NHe⁷⁺ at a bond length of 0.4: a two-sided bound from Temple's inequality, with a James–Coolidge function

Electrons 1 and 2 move around two fixed nuclei on the z axis: A, of charge 7, at z = −0.2, and B, of charge 2, at z = 0.2. Electron 1's distances from them are a₁ and b₁, electron 2's are a₂ and b₂, u is the distance between the electrons, and ∇ acts on the coordinates of both. E is the ground-state energy. In atomic units, without the constant Coulomb energy between A and B,
  H = −∇²/2 + V, with V = −7/a₁ − 7/a₂ − 2/b₁ − 2/b₂ + 1/u.
The task is to bound E from both sides, without a basis set. Proved bounds are rounded outwards at each step, starting from unrounded values, and the window comes from the printed bounds.

Use the prolate spheroidal coordinates λ₁ = (a₁ + b₁)/0.4 and μ₁ = (a₁ − b₁)/0.4, let p₁ = λ₁² − μ₁², and likewise for electron 2, so that V = 1/u − 45λ₁/p₁ − 45λ₂/p₂ + 25μ₁/p₁ + 25μ₂/p₂. The ground state is unique and positive, so it is a function of λ₁, μ₁, λ₂, μ₂ and u that is symmetric in 1 and 2. With Δ = ∇²,
  |∇λ₁|² = 25(λ₁² − 1)/p₁, |∇μ₁|² = 25(1 − μ₁²)/p₁, |∇u|² = 2, Δλ₁ = 50λ₁/p₁, Δμ₁ = −50μ₁/p₁, Δu = 4/u,
  ∇λ₁·∇u = (λ₁(p₁ − λ₂² − μ₂² + 25u²) + 2λ₂μ₁μ₂)/(2up₁),
  ∇μ₁·∇u = −(μ₁(−p₁ − λ₂² − μ₂² + 25u²) + 2λ₁λ₂μ₂)/(2up₁),
and likewise with 1 and 2 exchanged. The other products of gradients are 0.

Let E₁ be the next level among states of this form. On these states (H − E)(H − E₁) ≥ 0, as no level lies between. For a trial state with mean ⟨H⟩ < E₁ and variance σ² = ⟨H²⟩ − ⟨H⟩², that gives
  ⟨H⟩ − σ²/(E₁ − ⟨H⟩) ≤ E ≤ ⟨H⟩ (Temple's inequality).
E₁ may be replaced by a proved lower bound that is still above ⟨H⟩, but not by a variational estimate, which is too high. So first bound E₁ from below.

Leaving out the repulsion can only lower each level, and leaves sums of two orbital energies. The two orbitals have opposite angular momenta about the axis, and a larger angular momentum costs more. The lowest such state of this form is 1σ², and every other is at least as high as 1σ2σ or 1π².

To bound the orbital energies from below, let T = (k² − ∇²)/2 for one electron, and let −U be its attraction to the nuclei. By the Birman–Schwinger principle, it has as many levels below −k²/2 as kT⁻¹U has eigenvalues above k. For one nucleus of charge Z, that operator's eigenvalues are Z/n, and its eigenfunctions are the Sturmians of shell n, which are hydrogen-like orbitals that all have the exponent k. Keep the shells n ≤ N on each nucleus, and raise its other eigenvalues to Z/(N + 1). The result is the constant 9/(N + 1) plus an operator of finite rank, whose eigenvalues come from the Sturmians' overlaps, such as (1 + kR) exp(−kR) for two 1s Sturmians a distance R apart. Solving for k, separately for each parity in x and y, gives these lower bounds:
  orbital | N = 1 | N = 2 | N = 3
  1σ | −32.33 | −30.50 | −30.01
  2σ | −14.15 | −11.99 | −11.66
  1π | −10.13 | −9.41 | −9.31
Those for N = 3 were verified in interval arithmetic. They give −41.67 for 1σ2σ and −18.62 for 1π², which proves E₁ ≥ −41.67.

Now take ψ = P exp(−S), with P a polynomial and S = α(λ₁ + λ₂) + β(μ₁ + μ₂). Then
  Hψ = (WP + ∇S·∇P − ΔP/2) exp(−S), with W = V + ΔS/2 − |∇S|²/2.
If every term of P has a factor 1 + u/2 or u², the pole 1/u cancels. The variance is the mean square of Hψ/ψ − ⟨H⟩, the deviation of the local energy. The tables of regions show where that is large, but do not steer the search. Each round screens the unused terms in a fixed list of 46, with rough integrals and exponents. It shortlists the three that look best and, at random, up to three that look poorer, optimizes these more accurately, and keeps whichever gives the least σ². From round 4 on, it also keeps the runner-up, not counting near-ties, if that cuts σ² by a further 12% or so. For each state that is kept, P is optimized again after S is rounded. These rounds are only computed, and the last state is then treated rigorously.

Start with S = 1.47(λ₁ + λ₂) + 1.31(μ₁ + μ₂) and P = 1 + u/2.
Then ⟨H⟩ ≈ −54.79 and σ² ≈ 7.6. Temple's correction is about 7.6/13 ≈ 0.58.

Round 1. Of five regions, which may overlap, these have the largest shares of the variance:
  region | probability | share of σ² | mean deviation there
  an electron within 0.05 of a nucleus | 6% | 30% | −1
  μ₁μ₂ > 0.4 | 40% | 24% | 0.2
  μ₁μ₂ < −0.4 | 2% | 33% | −7
With the parameters that minimize σ² for each shortlisted term:
  term | its coefficient | ⟨H⟩ | σ²
  (1 + u/2)(λ₁μ₂² + λ₂μ₁²) | 0.051 | −54.88 | 4.33
  (1 + u/2)(μ₁ + μ₂) | no gain (meaning under about 1%)
  (1 + u/2)(λ₁μ₁² + λ₂μ₂²) | 0.079 | −54.85 | 4.94
  (1 + u/2)(μ₁² + μ₂²) | 0.13 | −54.89 | 3.17
  u²(μ₁²μ₂ + μ₁μ₂²) | 0.083 | −54.79 | 7.52
  u²(λ₁ + λ₂) | −0.058 | −54.78 | 6.99
Keep (1 + u/2)(μ₁² + μ₂²). Rounded, S = 1.47(λ₁ + λ₂) + 1.13(μ₁ + μ₂) and P = (1 + u/2)(1 + 0.13(μ₁² + μ₂²)).
Then ⟨H⟩ ≈ −54.89 and σ² ≈ 3.2. Temple's correction is about 3.2/13 ≈ 0.25.

Round 2. Of five regions, which may overlap, these have the largest shares of the variance:
  region | probability | share of σ² | mean deviation there
  u < 0.2 | 22% | 30% | −1.3
  an electron within 0.05 of a nucleus | 6% | 20% | −0.4
  μ₁μ₂ > 0.4 | 37% | 33% | −0.5
With the parameters that minimize σ² for each shortlisted term:
  term | its coefficient | ⟨H⟩ | σ²
  (1 + u/2)(λ₁λ₂μ₁ + λ₁λ₂μ₂) | −0.012 | −54.89 | 2.99
  u²(μ₁ + μ₂) | 0.28 | −54.90 | 1.83
  u²(λ₁²μ₂ + λ₂²μ₁) | 0.014 | −54.89 | 2.99
  u² | −0.42 | −54.91 | 1.54
  u²(λ₁² + λ₂²) | −0.019 | −54.90 | 2.70
  u²(λ₁ + λ₂) | −0.076 | −54.90 | 2.16
Keep u². Rounded, S = 1.45(λ₁ + λ₂) + 1.12(μ₁ + μ₂) and P = (1 + u/2)(1 + 0.14(μ₁² + μ₂²)) − 0.4u².
Then ⟨H⟩ ≈ −54.91 and σ² ≈ 1.5. Temple's correction is about 1.5/13 ≈ 0.12.

Round 3. Of five regions, which may overlap, these have the largest shares of the variance:
  region | probability | share of σ² | mean deviation there
  an electron within 0.05 of a nucleus | 6% | 30% | −0.5
  μ₁μ₂ > 0.4 | 38% | 24% | within ±0.05
  μ₁μ₂ < −0.4 | 3% | 25% | −1.8
With the parameters that minimize σ² for each shortlisted term:
  term | its coefficient | ⟨H⟩ | σ²
  u³(μ₁² + μ₂²) | no gain
  (1 + u/2)(λ₁μ₂ + λ₂μ₁) | −0.0075 | −54.91 | 1.52
  u³ | 0.40 | −54.91 | 1.29
  u²(μ₁³ + μ₂³) | 0.14 | −54.91 | 1.15
  (1 + u/2)(μ₁³ + μ₂³) | 0.038 | −54.91 | 1.00
Keep (1 + u/2)(μ₁³ + μ₂³). Rounded, S = 1.45(λ₁ + λ₂) + 1.13(μ₁ + μ₂) and P = (1 + u/2)(1 + 0.18(μ₁² + μ₂²) + 0.04(μ₁³ + μ₂³)) − 0.4u².
Then ⟨H⟩ ≈ −54.91 and σ² ≈ 1.0. Temple's correction is about 1.0/13 ≈ 0.077.

Round 4. Of five regions, which may overlap, these have the largest shares of the variance:
  region | probability | share of σ² | mean deviation there
  u < 0.2 | 23% | 35% | −0.3
  an electron within 0.05 of a nucleus | 6% | 24% | −0.7
  μ₁μ₂ > 0.4 | 38% | 49% | 0.2
With the parameters that minimize σ² for each shortlisted term:
  term | its coefficient | ⟨H⟩ | σ²
  u²(λ₁μ₂² + λ₂μ₁²) | −0.014 | −54.909 | 0.983
  u³ | 0.37 | −54.912 | 0.801
  u³(λ₁ + λ₂) | 0.042 | −54.911 | 0.870
  u²(μ₁³ + μ₂³) | 0.086 | −54.911 | 0.875
Keep u³. Rounded, S = 1.45(λ₁ + λ₂) + 1.13(μ₁ + μ₂) and P = (1 + u/2)(1 + 0.18(μ₁² + μ₂²) + 0.037(μ₁³ + μ₂³)) − 0.6u² + 0.37u³.
Then ⟨H⟩ ≈ −54.913 and σ² ≈ 0.82. Temple's correction is about 0.82/13 ≈ 0.063.

Round 5. Of five regions, which may overlap, these have the largest shares of the variance:
  region | probability | share of σ² | mean deviation there
  u < 0.2 | 23% | 31% | 0.1
  an electron within 0.05 of a nucleus | 6% | 23% | −0.3
  μ₁μ₂ > 0.4 | 38% | 44% | 0.3
With the parameters that minimize σ² for each shortlisted term:
  term | its coefficient | ⟨H⟩ | σ²
  (1 + u/2)(λ₁μ₁ + λ₂μ₂) | 0.032 | −54.917 | 0.628
  u²(μ₁³ + μ₂³) | 0.072 | −54.913 | 0.711
  μ₁μ₂u² | −0.053 | −54.912 | 0.792
One more, within 2% of the best, is left out of the table.
Keep (1 + u/2)(λ₁μ₁ + λ₂μ₂). Rounded, S = 1.43(λ₁ + λ₂) + 1.15(μ₁ + μ₂) and P = (1 + u/2)(1 + 0.185(μ₁² + μ₂²) + 0.04(μ₁³ + μ₂³) + 0.03(λ₁μ₁ + λ₂μ₂)) − 0.6u² + 0.32u³.
Then ⟨H⟩ ≈ −54.917 and σ² ≈ 0.65. Temple's correction is about 0.65/13 ≈ 0.050.

Round 6. With the parameters that minimize σ² for each shortlisted term:
  term | its coefficient | ⟨H⟩ | σ²
  (1 + u/2)(λ₁μ₁² + λ₂μ₂²) | −0.019 | −54.918 | 0.593
  (1 + u/2)(λ₁λ₂μ₁ + λ₁λ₂μ₂) | no gain
  u²(μ₁³ + μ₂³) | 0.053 | −54.917 | 0.577
One more, within 2% of the best, is left out of the table.
Keep u²(μ₁³ + μ₂³). Rounded, S = 1.43(λ₁ + λ₂) + 1.15(μ₁ + μ₂) and P = (1 + u/2)(1 + 0.18(μ₁² + μ₂²) + 0.039(μ₁³ + μ₂³) + 0.03(λ₁μ₁ + λ₂μ₂)) − 0.57u² + 0.3u³ + 0.05u²(μ₁³ + μ₂³).
Then ⟨H⟩ ≈ −54.917 and σ² ≈ 0.60. Temple's correction is about 0.60/13 ≈ 0.046.

Round 7. Of five regions, which may overlap, these have the largest shares of the variance:
  region | probability | share of σ² | mean deviation there
  u < 0.2 | 22% | 34% | 0.1
  an electron within 0.05 of a nucleus | 6% | 32% | −0.4
  μ₁μ₂ > 0.4 | 37% | 46% | 0.1
With the parameters that minimize σ² for each shortlisted term:
  term | its coefficient | ⟨H⟩ | σ²
  u³(μ₁ + μ₂) | −0.13 | −54.918 | 0.531
  (1 + u/2)(λ₁μ₁² + λ₂μ₂²) | −0.022 | −54.917 | 0.536
  u²(λ₁²μ₂ + λ₂²μ₁) | −0.0056 | −54.917 | 0.554
  (1 + u/2)(μ₁²μ₂ + μ₁μ₂²) | no gain
  (1 + u/2)(λ₁²μ₂ + λ₂²μ₁) | −0.0049 | −54.918 | 0.490
One more, within 2% of the best, is left out of the table.
Keep (1 + u/2)(λ₁²μ₂ + λ₂²μ₁). Rounded, S = 1.44(λ₁ + λ₂) + 1.13(μ₁ + μ₂) and P = (1 + u/2)(1 + 0.18(μ₁² + μ₂²) + 0.03(μ₁³ + μ₂³) + 0.02(λ₁μ₁ + λ₂μ₂) − 0.005(λ₁²μ₂ + λ₂²μ₁)) − 0.55u² + 0.3u³ + 0.1u²(μ₁³ + μ₂³).
Then ⟨H⟩ ≈ −54.918 and σ² ≈ 0.50. Temple's correction is about 0.50/13 ≈ 0.038.

Round 8. With the parameters that minimize σ² for each shortlisted term:
  term | its coefficient | ⟨H⟩ | σ²
  u⁴ | −0.38 | −54.919 | 0.447
  u²(μ₁²μ₂ + μ₁μ₂²) | 0.063 | −54.918 | 0.464
  u³(μ₁³ + μ₂³) | −0.17 | −54.919 | 0.458
  (1 + u/2)(λ₁²λ₂ + λ₁λ₂²) | −0.00081 | −54.919 | 0.474
Keep u⁴. Rounded, S = 1.44(λ₁ + λ₂) + 1.13(μ₁ + μ₂) and P = (1 + u/2)(1 + 0.18(μ₁² + μ₂²) + 0.03(μ₁³ + μ₂³) + 0.02(λ₁μ₁ + λ₂μ₂) − 0.005(λ₁²μ₂ + λ₂²μ₁)) − 0.7u² + 0.8u³ + 0.1u²(μ₁³ + μ₂³) − 0.4u⁴.
Then ⟨H⟩ ≈ −54.918 and σ² ≈ 0.46. Temple's correction is about 0.46/13 ≈ 0.035.

Round 9. Of five regions, which may overlap, these have the largest shares of the variance:
  region | probability | share of σ² | mean deviation there
  u < 0.2 | 22% | 34% | 0.1
  an electron within 0.05 of a nucleus | 6% | 27% | −0.1
  μ₁μ₂ > 0.4 | 38% | 38% | 0.2
With the parameters that minimize σ² for each shortlisted term:
  term | its coefficient | ⟨H⟩ | σ²
  (1 + u/2)(λ₁μ₁² + λ₂μ₂²) | −0.016 | −54.919 | 0.423
  u²(λ₁μ₂² + λ₂μ₁²) | −0.011 | −54.919 | 0.441
  u²(λ₁μ₁μ₂ + λ₂μ₁μ₂) | −0.0099 | −54.919 | 0.442
  u²(λ₁μ₂ + λ₂μ₁) | no gain
Two more, within 2% of the best, are left out of the table.
Keep (1 + u/2)(λ₁μ₁² + λ₂μ₂²). Rounded, S = 1.44(λ₁ + λ₂) + 1.12(μ₁ + μ₂) and P = (1 + u/2)(1 + 0.194(μ₁² + μ₂²) + 0.029(μ₁³ + μ₂³) + 0.013(λ₁μ₁ + λ₂μ₂) − 0.005(λ₁²μ₂ + λ₂²μ₁) − 0.014(λ₁μ₁² + λ₂μ₂²)) − 0.7u² + 0.86u³ + 0.1u²(μ₁³ + μ₂³) − 0.4u⁴.
Then ⟨H⟩ ≈ −54.919 and σ² ≈ 0.44. Temple's correction is about 0.44/13 ≈ 0.034.

Round 10. With the parameters that minimize σ² for each shortlisted term:
  term | its coefficient | ⟨H⟩ | σ²
  λ₁λ₂u² | no gain
  (1 + u/2)(λ₁² + λ₂²) | 0.0025 | −54.919 | 0.418
  u³(μ₁³ + μ₂³) | −0.13 | −54.919 | 0.405
Two more, within 2% of the best, are left out of the table.
Keep u³(μ₁³ + μ₂³). Rounded, S = 1.44(λ₁ + λ₂) + 1.12(μ₁ + μ₂) and P = (1 + u/2)(1 + 0.195(μ₁² + μ₂²) + 0.03(μ₁³ + μ₂³) + 0.013(λ₁μ₁ + λ₂μ₂) − 0.005(λ₁²μ₂ + λ₂²μ₁) − 0.01(λ₁μ₁² + λ₂μ₂²)) − 0.66u² + 0.72u³ + 0.18u²(μ₁³ + μ₂³) − 0.34u⁴ − 0.13u³(μ₁³ + μ₂³).
Then ⟨H⟩ ≈ −54.919 and σ² ≈ 0.42. Temple's correction is about 0.42/13 ≈ 0.032.

Round 11. Of five regions, which may overlap, these have the largest shares of the variance:
  region | probability | share of σ² | mean deviation there
  u < 0.2 | 22% | 36% | 0.1
  an electron within 0.05 of a nucleus | 6% | 25% | −0.2
  μ₁μ₂ > 0.4 | 38% | 40% | 0.2
With the parameters that minimize σ² for each shortlisted term:
  term | its coefficient | ⟨H⟩ | σ²
  u²(λ₁μ₁² + λ₂μ₂²) | 0.016 | −54.919 | 0.400
  (1 + u/2)(μ₁ + μ₂) | no gain
  u²(λ₁²μ₂ + λ₂²μ₁) | 0.0094 | −54.919 | 0.379
Two more, within 2% of the best, are left out of the table.
Keep u²(λ₁²μ₂ + λ₂²μ₁). Rounded, S = 1.44(λ₁ + λ₂) + 1.11(μ₁ + μ₂) and P = (1 + u/2)(1 + 0.2(μ₁² + μ₂²) + 0.024(μ₁³ + μ₂³) + 0.008(λ₁μ₁ + λ₂μ₂) − 0.007(λ₁²μ₂ + λ₂²μ₁) − 0.02(λ₁μ₁² + λ₂μ₂²)) − 0.65u² + 0.7u³ + 0.22u²(μ₁³ + μ₂³) − 0.3u⁴ − 0.2u³(μ₁³ + μ₂³) + 0.009u²(λ₁²μ₂ + λ₂²μ₁).
Then ⟨H⟩ ≈ −54.919 and σ² ≈ 0.39. Temple's correction is about 0.39/13 ≈ 0.030.
One more round still finds a gain, but only 11 rounds were planned, so stop here.

For the last state kept, Neumann's expansion of 1/u reduces the integrals to one dimension, where they were enclosed in interval arithmetic. One term of (Hψ)² has a factor 1/u², which that expansion can't treat. It is the square of a vector's component along the line between the electrons, and where they are close it was bounded by the whole vector's square, which adds a little to the variance. The result is ⟨H⟩ ≈ −54.91900 and σ² ≤ 0.389. Temple's correction is at most 0.389/13.2 ≤ 0.0295, which proves −54.9486 ≤ E ≤ −54.9190, a window of 0.030.